LiH₃⁵⁺ as a trapezoid: a lower bound from the local energy, built term by term

An electron moves around these fixed nuclei, with positions (x, y, z) in bohr:
  1: charge 3 at (−0.08, 0.09, 0)
  2: charge 1 at (−0.08, −1.31, 0)
  3: charge 1 at (1.14, 0.79, 0)
  4: charge 1 at (1.14, −2.01, 0)
E is the ground-state energy. In atomic units, without the constant repulsion between the nuclei, H = −∇²/2 + V, where V is the sum over the nuclei of −(charge)/(distance from the nucleus). Write Δ for ∇².
A variational calculation with many Gaussians gives E ≈ −6.351 (computed). The task is to prove a lower bound without a basis set.

Terms that are alike share a coefficient, and are written as sums:
  Σ is over all the nuclei
  Σ_A is over nucleus 1
  Σ_B is over nucleus 2
  Σ_C is over nucleus 3
  Σ_D is over nucleus 4
  Σ_K is over the pair (1, 2), 1.4 apart
  Σ_L is over the pair (1, 3), 1.4 apart
  Σ_M is over the pair (2, 4), 1.4 apart
  Σ_N is over the pair (3, 4), 2.8 apart
Inside a sum, a is the electron's distance from the first nucleus and b from the second. So |∇a| = 1 and Δa = 2/a, and c = ∇a·∇b is the cosine of the angle between the directions to the two nuclei. Also r² = x² + y² + z².

The local energy of φ = exp(−S) is
  W = Hφ/φ = V + ΔS/2 − |∇S|²/2.
For any state ψ, integration by parts gives ⟨ψ|H − W|ψ⟩ = ∫|∇ψ − ψ∇φ/φ|²/2 ≥ 0, so E ≥ inf W (Barta's inequality). Here S must be finite inside the region. It may have cusps, but no kink across a surface, which would add a delta function to W. W is concave in the coefficients of S, so optimizing them is a convex problem with one constraint for each configuration, and only a few constraints are active. Adding a multiple of f to S changes W at the rate Δf/2 − ∇S·∇f. It can raise the best bound by at most its coefficient times the sum of these rates, weighted by the active constraints' Lagrange multipliers. Limits are for ε → 0⁺. Where W diverges, the constraint is that its leading coefficient is not negative, and the rates are those of that coefficient. The rates use the printed coefficients. Multipliers and optimized values are only computed. The multipliers add up to 1, apart from those where W diverges, and negligible ones are left out. “Proved” means that W ≥ the bound was verified for all configurations by interval arithmetic on boxes, with 1/r as a coordinate far away, and with each pole bounded through its coefficient. Proved bounds are rounded down, and the gaps and their percentages come from the bounds and E as printed.

Start with S = α Σ_A(a) + β Σ_B(a) + γ Σ_C(a) + δ Σ_D(a), a product of orbitals on all the nuclei. W's poles at the nuclei must not be negative, so α ≥ 3, β ≥ 1, γ ≥ 1 and δ ≥ 1. But far away all the ∇a are parallel, so |∇S|² tends to at least 36, and the best bound is only −18. S needs each cusp only near its own nucleus.

Each new term comes from a scan of simple ones, with additive constants sized from the variational calculation. Every candidate in turn is added, with all the coefficients roughly optimized, and one is picked by how close its bound comes to the computed E, with a penalty for a long formula. The other candidates shown are sampled afterwards, favouring those that gain, but leaving out any that beat it or nearly tie. Pairs of the candidates shown are tried too, though some may be skipped. A pair is kept only if it looks clearly better than those tried that include the term picked and have no tiny coefficient. The search also tries dropping a term that it added earlier. These tries are reported only when they are adopted.

Round 1. About 410 candidates are tried for a term ηf, including these:
  f = Σ_N(a/(a + b)), Δf = Σ_N(2/(a(a + b)) − 2(2 + c)/(a + b)² − 2a/(b(a + b)²) + 4a(1 + c)/(a + b)³).
  f = ln(Σ(exp(−3a))), for which, with m for the sum, ∇m = Σ((−3 exp(−3a))∇a), Δm = Σ((9 − 6/a) exp(−3a)) and Δf = Δm/m − |∇m|²/m².
  f = Σ_C(a²/(1 + a)), Δf = Σ_C(6/(1 + a) − 6a/(1 + a)² + 2a²/(1 + a)³).
  f = y²/√(0.5 + r²), Δf = −7y²/((0.5 + r²)√(0.5 + r²)) + 3r²y²/((0.5 + r²)²√(0.5 + r²)) + 2/√(0.5 + r²).
  f = Σ_L(ln(a² + b²)), Δf = Σ_L(12/(a² + b²) − 4a²/(a² + b²)² − 4b²/(a² + b²)² − 8abc/(a² + b²)²).
  f = Σ_A(√(0.5 + a²)), Δf = Σ_A(3/√(0.5 + a²) − a²/((0.5 + a²)√(0.5 + a²))).
  f = ln(10 Σ_A(exp(−1.5a)) + Σ_B(exp(−1.5a)) + Σ_C(exp(−1.5a)) + Σ_D(exp(−1.5a))).
With all the coefficients optimized again:
  f | best η | bound
  Σ_N(a/(a + b)) | no gain (meaning under about 1% of what is left to gain)
  ln(Σ(exp(−3a))) | −0.33 | −6.56
  Σ_C(a²/(1 + a)) | −0.39 | −16.11
  y²/√(0.5 + r²) | no gain
  Σ_L(ln(a² + b²)) | no gain
  Σ_A(√(0.5 + a²)) | −0.83 | −13.67
  ln(10 Σ_A(exp(−1.5a)) + Σ_B(exp(−1.5a)) + Σ_C(exp(−1.5a)) + Σ_D(exp(−1.5a))) | −1.6 | −6.43
Keep ln(10 Σ_A(exp(−1.5a)) + Σ_B(exp(−1.5a)) + Σ_C(exp(−1.5a)) + Σ_D(exp(−1.5a))), so that S = α Σ_A(a) + β Σ_B(a) + γ Σ_C(a) + δ Σ_D(a) + η ln(10 Σ_A(exp(−1.5a)) + Σ_B(exp(−1.5a)) + Σ_C(exp(−1.5a)) + Σ_D(exp(−1.5a))).
With η = −1.6, δ = 0.06, γ = 0.013, β = −0.01 and α = 0.7, E ≥ −6.439 is proved, which leaves a gap of 0.088 to the computed E.
At the optimum, the active constraints are:
  (1) (−0.26, 0.24, 0), 0.23 from nucleus 1: multiplier 0.47
  (2) (0.45, −0.14, 0), 0.58 from nucleus 1: multiplier 0.4
  (3) (−0.23, −0.39, 0), 0.50 from nucleus 1: multiplier 0.13
  (4) (ε − 0.08, −1.31, 0), on nucleus 2: εW → β − 0.632η − 1 (to three digits), multiplier 0.025

Round 2. About 400 candidates are tried for a term ζf, including these:
  f = Σ_K(ln(a + b)), Δf = Σ_K(2/(a(a + b)) + 2/(b(a + b)) − 2(1 + c)/(a + b)²).
  f = x²/(0.2 + r²), Δf = 2/(0.2 + r²) − 14x²/(0.2 + r²)² + 8r²x²/(0.2 + r²)³.
  f = xy/(0.5 + r²)², Δf = 24r²xy/(0.5 + r²)⁴ − 28xy/(0.5 + r²)³.
  f = Σ_K(ab/(a + b)), Δf = Σ_K(2a/(b(a + b)) + 2b/(a(a + b)) + 2c/(a + b) − 2a(2 + c)/(a + b)² − 2b(2 + c)/(a + b)² + 4ab(1 + c)/(a + b)³).
  f = Σ_A(√(0.5 + a²)).
With all the coefficients optimized again:
  f | rates at (1), (2), (3), (4) | weighted sum | best ζ | bound
  Σ_K(ln(a + b)) | −0.80, −0.50, 1.8, 0.71 | −0.32 | −0.10 | −6.409
  x²/(0.2 + r²) | −2.9, −5.7, 0.57, 0 | −3.6 | −0.0014 | −6.432
  xy/(0.5 + r²)² | 4.6, 2.5, −3.4, 0 | 2.7 | 0.010 | −6.421
  Σ_K(ab/(a + b)) | 0.49, −0.75, −0.58, 1.0 | −0.12 | −0.085 | −6.430
  Σ_A(√(0.5 + a²)) | 0.96, −0.36, −0.11, 0 | 0.29 | 0.087 | −6.419
Keep Σ_K(ln(a + b)), so that S = α Σ_A(a) + β Σ_B(a) + γ Σ_C(a) + δ Σ_D(a) + η ln(10 Σ_A(exp(−1.5a)) + Σ_B(exp(−1.5a)) + Σ_C(exp(−1.5a)) + Σ_D(exp(−1.5a))) + ζ Σ_K(ln(a + b)).
With ζ = −0.1, η = −1.6, δ = 0.03, γ = 0.034, β = 0.09 and α = 0.74, E ≥ −6.41 is proved, which leaves a gap of 0.059.
At the optimum, the active constraints are:
  (1) (0.57, −0.12, 0.28), 0.74 from nucleus 1: multiplier 0.33
  (2) (−0.235, 0.124, 0), 0.16 from nucleus 1: multiplier 0.25
  (3) (−0.08, 0.57, 0), 0.48 from nucleus 1: multiplier 0.24
  (4) (−0.07, −0.36, 0), 0.45 from nucleus 1: multiplier 0.18

Round 3. About 400 candidates are tried for a term κf, including these:
  f = ln(2 Σ_A(exp(−3a)) + Σ_B(exp(−3a)) + Σ_C(exp(−3a)) + Σ_D(exp(−3a))).
  f = ln(Σ_A(exp(−2.5a)) + Σ_B(exp(−2.5a)) + Σ_C(exp(−2.5a)) + 2 Σ_D(exp(−2.5a))).
  f = Σ_A(√(0.5 + a²)).
  f = Σ_L(ln(a + b)), Δf = Σ_L(2/(a(a + b)) + 2/(b(a + b)) − 2(1 + c)/(a + b)²).
  f = Σ_K(a/(1 + b)), Δf = Σ_K(2/(a(1 + b)) − 2a/(b(1 + b)²) − 2c/(1 + b)² + 2a/(1 + b)³).
  f = y/(0.05 + r²), Δf = 8r²y/(0.05 + r²)³ − 10y/(0.05 + r²)².
With all the coefficients optimized again:
  f | rates at (1), (2), (3), (4) | weighted sum | best κ | bound
  ln(2 Σ_A(exp(−3a)) + Σ_B(exp(−3a)) + Σ_C(exp(−3a)) + Σ_D(exp(−3a))) | 4.6, −9.3, 3.2, 2.1 | 0.34 | 0.059 | −6.397
  ln(Σ_A(exp(−2.5a)) + Σ_B(exp(−2.5a)) + Σ_C(exp(−2.5a)) + 2 Σ_D(exp(−2.5a))) | 3.3, −7.0, 2.7, 1.2 | 0.20 | 0.10 | −6.401
  Σ_A(√(0.5 + a²)) | −0.836, 1.36, −0.159, 0.120 | 0.048 | 0.024 | −6.408
  Σ_L(ln(a + b)) | −0.39, 0.23, −0.14, −1.3 | −0.34 | −0.074 | −6.392
  Σ_K(a/(1 + b)) | −0.609, 1.28, −0.299, −0.422 | −0.029 | no gain
  y/(0.05 + r²) | 0.44, −15, −0.21, 16 | −0.78 | no gain
Keep Σ_L(ln(a + b)), so that S = α Σ_A(a) + β Σ_B(a) + γ Σ_C(a) + δ Σ_D(a) + η ln(10 Σ_A(exp(−1.5a)) + Σ_B(exp(−1.5a)) + Σ_C(exp(−1.5a)) + Σ_D(exp(−1.5a))) + ζ Σ_K(ln(a + b)) + κ Σ_L(ln(a + b)).
With κ = −0.07, ζ = −0.08, η = −1.6, δ = 0.03, γ = 0.08, β = 0.082 and α = 0.771, E ≥ −6.395 is proved, which leaves a gap of 0.044.
At the optimum, the active constraints are:
  (1) (0.41, −0.18, 0.54), 0.78 from nucleus 1: multiplier 0.35
  (2) (−0.28, −0.36, 0), 0.49 from nucleus 1: multiplier 0.27
  (3) (−0.19, 0.35, 0), 0.28 from nucleus 1: multiplier 0.22
  (4) (0.04, 0.45, 0), 0.38 from nucleus 1: multiplier 0.16
  (5) (ε − 0.08, 0.09, 0), on nucleus 1: εW → α − 1.46η + 0.714ζ + 0.711κ − 3 (to three digits), multiplier 0.76

Round 4. About 400 candidates are tried for a term νf, including these:
  f = ln(2 Σ_A(exp(−2.5a)) + Σ_B(exp(−2.5a)) + Σ_C(exp(−2.5a)) + Σ_D(exp(−2.5a))).
  f = Σ_M(a/(1 + b)), Δf = Σ_M(2/(a(1 + b)) − 2a/(b(1 + b)²) − 2c/(1 + b)² + 2a/(1 + b)³).
  f = ln(Σ_A(exp(−3a)) + Σ_B(exp(−3a)) + Σ_C(exp(−3a)) + 5 Σ_D(exp(−3a))).
  f = ln(Σ_A(exp(−4a)) + Σ_B(exp(−4a)) + Σ_C(exp(−4a)) + 10 Σ_D(exp(−4a))).
  f = Σ_M(1/(a² + b²)), Δf = Σ_M(−12/(a² + b²)² + 8a²/(a² + b²)³ + 8b²/(a² + b²)³ + 16abc/(a² + b²)³).
  f = Σ_M(ln(a² + b²)), Δf = Σ_M(12/(a² + b²) − 4a²/(a² + b²)² − 4b²/(a² + b²)² − 8abc/(a² + b²)²).
  f = Σ_B(√(0.5 + a²)), Δf = Σ_B(3/√(0.5 + a²) − a²/((0.5 + a²)√(0.5 + a²))).
With all the coefficients optimized again:
  f | rates at (1), (2), (3), (4), (5) | weighted sum | best ν | bound
  ln(2 Σ_A(exp(−2.5a)) + Σ_B(exp(−2.5a)) + Σ_C(exp(−2.5a)) + Σ_D(exp(−2.5a))) | 4.09, 2.10, −0.777, 1.17, −2.42 | 0.18 | 0.13 | −6.377
  Σ_M(a/(1 + b)) | −0.224, 0.822, −0.329, −0.425, 0 | 0.0032 | no gain
  ln(Σ_A(exp(−3a)) + Σ_B(exp(−3a)) + Σ_C(exp(−3a)) + 5 Σ_D(exp(−3a))) | 5.1, 2.8, −0.84, 1.6, −2.9 | 0.41 | 0.053 | −6.379
  ln(Σ_A(exp(−4a)) + Σ_B(exp(−4a)) + Σ_C(exp(−4a)) + 10 Σ_D(exp(−4a))) | 7.6, 4.6, −1.5, 2.1, −4.0 | 0.87 | 0.021 | −6.380
  Σ_M(1/(a² + b²)) | −0.030, −0.26, 0.27, 0.22, 0 | 0.014 | no gain
  Σ_M(ln(a² + b²)) | 0.740, 2.07, −2.39, −1.98, 0 | −0.025 | no gain
  Σ_B(√(0.5 + a²)) | 0.097, 2.8, −2.1, −2.2, 0 | −0.024 | −0.091 | −6.391
Keep ln(2 Σ_A(exp(−2.5a)) + Σ_B(exp(−2.5a)) + Σ_C(exp(−2.5a)) + Σ_D(exp(−2.5a))), so that S = α Σ_A(a) + β Σ_B(a) + γ Σ_C(a) + δ Σ_D(a) + η ln(10 Σ_A(exp(−1.5a)) + Σ_B(exp(−1.5a)) + Σ_C(exp(−1.5a)) + Σ_D(exp(−1.5a))) + ζ Σ_K(ln(a + b)) + κ Σ_L(ln(a + b)) + ν ln(2 Σ_A(exp(−2.5a)) + Σ_B(exp(−2.5a)) + Σ_C(exp(−2.5a)) + Σ_D(exp(−2.5a))).
With ν = 0.13, κ = −0.08, ζ = −0.09, η = −2.4, δ = 0.022, γ = 0.074, β = 0.077 and α = −0.068, E ≥ −6.38 is proved, which leaves a gap of 0.029.
At the optimum, the active constraints are:
  (1) (0.14, −0.06, 0.6), 0.66 from nucleus 1: multiplier 0.5
  (2) (−0.07, 0.38, 0), 0.29 from nucleus 1: multiplier 0.29
  (3) (−0.23, −0.26, 0), 0.38 from nucleus 1: multiplier 0.15
  (4) (−0.16, −0.77, 0), 0.55 from nucleus 2: multiplier 0.06
  (5) (ε − 0.08, 0.09, 0), on nucleus 1: εW → α − 1.46η + 0.714ζ + 0.711κ − 2.42ν − 3 (to three digits), multiplier 0.75

Round 5. About 400 candidates are tried for a term τf, including these:
  f = Σ_L(ab/(0.1 + a + b)), Δf = Σ_L(2a/(b(0.1 + a + b)) + 2b/(a(0.1 + a + b)) + 2c/(0.1 + a + b) − 2a(2 + c)/(0.1 + a + b)² − 2b(2 + c)/(0.1 + a + b)² + 4ab(1 + c)/(0.1 + a + b)³).
  f = Σ_K(1/(a + b)), Δf = Σ_K(−2/(a(a + b)²) − 2/(b(a + b)²) + 4(1 + c)/(a + b)³).
  f = 1/Σ(1/(0.2 + a)), for which, with m for the sum, ∇m = Σ((−1/(0.2 + a)²)∇a), Δm = Σ(2/(0.2 + a)³ − 2/(a(0.2 + a)²)) and Δf = 2|∇m|²/m³ − Δm/m².
  f = Σ_M(1/(0.5 + ab)), Δf = Σ_M(−2a/(b(0.5 + ab)²) − 2b/(a(0.5 + ab)²) − 2c/(0.5 + ab)² + 2a²/(0.5 + ab)³ + 2b²/(0.5 + ab)³ + 4abc/(0.5 + ab)³).
  f = 1/Σ(1/(2 + a)), for which, with m for the sum, ∇m = Σ((−1/(2 + a)²)∇a), Δm = Σ(2/(2 + a)³ − 2/(a(2 + a)²)) and Δf = 2|∇m|²/m³ − Δm/m².
  f = Σ_L(ab/(a + b)), Δf = Σ_L(2a/(b(a + b)) + 2b/(a(a + b)) + 2c/(a + b) − 2a(2 + c)/(a + b)² − 2b(2 + c)/(a + b)² + 4ab(1 + c)/(a + b)³).
With all the coefficients optimized again:
  f | rates at (1), (2), (3), (4), (5) | weighted sum | best τ | bound
  Σ_L(ab/(0.1 + a + b)) | −0.89, −0.16, −0.44, −0.82, 0.93 | 0.091 | 0.038 | −6.3750
  Σ_K(1/(a + b)) | 0.650, 1.05, −1.38, −1.43, −0.510 | −0.046 | −0.15 | −6.3703
  1/Σ(1/(0.2 + a)) | −0.41, −0.17, −0.23, 0.32, 0.57 | 0.16 | 0.050 | −6.3722
  Σ_M(1/(0.5 + ab)) | 0.14, 0.53, −0.81, −2.6, 0 | −0.054 | −0.023 | −6.3759
  1/Σ(1/(2 + a)) | −0.192, −0.0815, 0.0938, 0.249, 0.145 | 0.018 | 0.68 | −6.3690
  Σ_L(ab/(a + b)) | −0.92, −0.20, −0.46, −0.83, 1.0 | 0.11 | 0.035 | −6.3747
Keep 1/Σ(1/(2 + a)), so that S = α Σ_A(a) + β Σ_B(a) + γ Σ_C(a) + δ Σ_D(a) + η ln(10 Σ_A(exp(−1.5a)) + Σ_B(exp(−1.5a)) + Σ_C(exp(−1.5a)) + Σ_D(exp(−1.5a))) + ζ Σ_K(ln(a + b)) + κ Σ_L(ln(a + b)) + ν ln(2 Σ_A(exp(−2.5a)) + Σ_B(exp(−2.5a)) + Σ_C(exp(−2.5a)) + Σ_D(exp(−2.5a))) + τ/Σ(1/(2 + a)).
With τ = 0.7, ν = 0.09, κ = −0.09, ζ = −0.11, η = −1.773, δ = −0.007, γ = 0.056, β = 0.0708 and α = 0.67, E ≥ −6.3701 is proved, which leaves a gap of 0.019.

In all, S = 0.67 Σ_A(a) + 0.0708 Σ_B(a) + 0.056 Σ_C(a) − 0.007 Σ_D(a) − 1.773 ln(10 Σ_A(exp(−1.5a)) + Σ_B(exp(−1.5a)) + Σ_C(exp(−1.5a)) + Σ_D(exp(−1.5a))) − 0.11 Σ_K(ln(a + b)) − 0.09 Σ_L(ln(a + b)) + 0.09 ln(2 Σ_A(exp(−2.5a)) + Σ_B(exp(−2.5a)) + Σ_C(exp(−2.5a)) + Σ_D(exp(−2.5a))) + 0.7/Σ(1/(2 + a))
gives E ≥ −6.3701. The gap is 0.30% of the binding energy, −E.